Freezing one spin at a time: a lower bound for a C₁₂H₁₀ hydrocarbon with one square and one pentagon in the Hubbard model

The molecule is C₁₂H₁₀, with the SMILES C=CC(C=C)=C1C=CC2=C1C=C2. Its 12 carbons, numbered in that order, have one π orbital each, and the 13 bonds are 1–2–3–4–5, 6–7–…–12, 3–6, 6–10 and 9–12. The Hamiltonian is H = −t Σ hᵢⱼ + U Σ nᵢ↑nᵢ↓, where hᵢⱼ = Σσ (c†ᵢσ cⱼσ + h.c.) hops along a bond. Here t = 1 and U = 1, so energies are in units of t.

We bound E₀, the lowest energy of this finite lattice model with 12 π electrons, from below using only 12×12 matrices.

Bounds are rounded outwards (lower ones down, upper ones up), unless marked “about”. Gaps and percentages come from the printed numbers.

The Hückel levels are −2.470, −1.893, −1.239, −1, −0.842, 0 (twice), 0.621, 1, 1.468, 2.026 and 2.329, so 12 free electrons leave an open shell, with two in the two orbitals at 0. Minimizing the one-body part and the interaction separately gives about −14.89. From above, the best determinant found, with Sᶻ = 1, gives −12.030 and a Lanczos vector of spin 1 over 853,776 determinants gives E₀ ≤ −12.223, a correlation energy of 0.193.

Every multiplet has a state with six electrons of each spin. Write H = H↑ + H↓, where H↑ has the up spins' one-body terms and half of the interaction. The down electrons don't move in H↑ (a Falicov–Kimball model), so its minimum is found by freezing them on six atoms, raising those by 0.5, and filling the lowest six levels. H↓ has the same minimum. There are 924 patterns, in 560 symmetry classes, and all were bounded in interval arithmetic in 0.04 s. These are the lowest eight and the highest two. A bond is cut if just one of its ends holds a frozen electron.

frozen on | equivalent patterns | bonds cut | moving electrons there | energy ≥
{1, 3, 5, 8, 10, 12} | 1 | 12 | 2.10 | −6.2656
{1, 3, 5, 6, 8, 12} | 1 | 10 | 2.16 | −6.2460
{2, 4, 6, 7, 9, 11} | 1 | 12 | 2.15 | −6.2415
{1, 3, 5, 7, 9, 11} | 1 | 12 | 2.12 | −6.2410
{2, 4, 7, 9, 11, 12} | 1 | 9 | 2.21 | −6.2356
{1, 3, 5, 6, 8, 11} | 1 | 10 | 2.18 | −6.2331
{1, 3, 5, 6, 10, 12} | 1 | 9 | 2.23 | −6.2326
{1, 2, 3, 5, 10, 12} | 2 | 8 | 2.25 | −6.2308
{1, 2, 6, 7, 8, 10} | 2 | 5 | 2.69 | −6.0168
{1, 2, 6, 8, 9, 10} | 2 | 6 | 2.71 | −6.0135

With {1, 3, 5, 8, 10, 12} frozen, the filled levels are −2.258, −1.664, −1.083, −0.781, −0.610 and 0.130, and the next is 0.500. No pattern cuts more than its 12 bonds. Before rounding, the filled levels add up to the table's first energy, so E₀ ≥ 2×(−6.2656) = −12.5312. That closes 88% of the distance from −14.89 to the upper bound and leaves 160% of the correlation energy.

Nothing yet makes the frozen and the moving electrons share one density, as the two spins do at Sᶻ = 0 in any multiplet. Adding Σ wᵢ(nᵢ↑ − nᵢ↓) to H↑ and subtracting it from H↓ leaves H unchanged, and keeps the halves mirror images. A moving electron now pays wᵢ and a frozen one −wᵢ. The table gives mean densities per spin and atom for the pattern above, each rounded on its own, and tuned values of w, with w₁ = 0.

equivalent atoms | frozen | moving | trial state | w
1, 5 | 1 | 0.31 | 0.50 | 0
2, 4 | 0 | 0.60 | 0.50 | −0.01
3 | 1 | 0.36 | 0.49 | −0.01
6 | 0 | 0.59 | 0.51 | 0.01
7 | 0 | 0.69 | 0.52 | 0.04
8 | 1 | 0.43 | 0.51 | 0.03
9 | 0 | 0.70 | 0.52 | 0.03
10 | 1 | 0.39 | 0.52 | 0.04
11 | 0 | 0.71 | 0.47 | −0.04
12 | 1 | 0.30 | 0.47 | −0.05

lowest patterns now | bonds cut | filled levels' sum ≥ | Σw over the pattern | energy ≥
{1, 3, 5, 8, 10, 12} | 12 | −6.2418 | 0.01 | −6.2518
{2, 4, 7, 9, 10, 11} | 10 | −6.1985 | 0.05 | −6.2485
{2, 4, 6, 7, 9, 11} | 12 | −6.2273 | 0.02 | −6.2473
{2, 4, 7, 8, 9, 10} | 8 | −6.1250 | 0.12 | −6.2450
{1, 3, 5, 7, 9, 11} | 12 | −6.2250 | 0.02 | −6.2450
{1, 3, 5, 6, 8, 10} | 9 | −6.1726 | 0.07 | −6.2426

So E₀ ≥ 2×(−6.2518) = −12.5036, and the gap shrinks by 9%, to 145% of the correlation energy. For other U and electron numbers N the same steps give:

U | N | a lowest pattern at w = 0 | bonds cut | E₀ ≥ | with tuned w | E₀ ≤ (determinant)
−4 | 12 | {2, 4, 6, 8, 10, 12} | 12 | −32.002 | −31.954 | −29.590
0.5 | 12 | {1, 3, 5, 8, 10, 12} | 12 | −13.644 | −13.638 | −13.453
2 | 12 | {1, 3, 5, 8, 10, 12} | 12 | −10.657 | −10.617 | −9.286
4 | 12 | {1, 3, 5, 7, 9, 11} | 12 | −8.002 | −7.960 | −5.561
8 | 12 | {1, 3, 5, 7, 9, 11} | 12 | −5.136 | −5.133 | −2.944
16 | 12 | {1, 3, 5, 7, 9, 11} | 12 | −2.862 | −2.860 | −1.493
1 | 10 | {1, 3, 5, 11, 12} | 7 | −13.315 | −13.009 | −12.763
1 | 14 | {2, 3, 4, 6, 8, 9, 11} | 9 | −11.271 | −11.035 | −10.773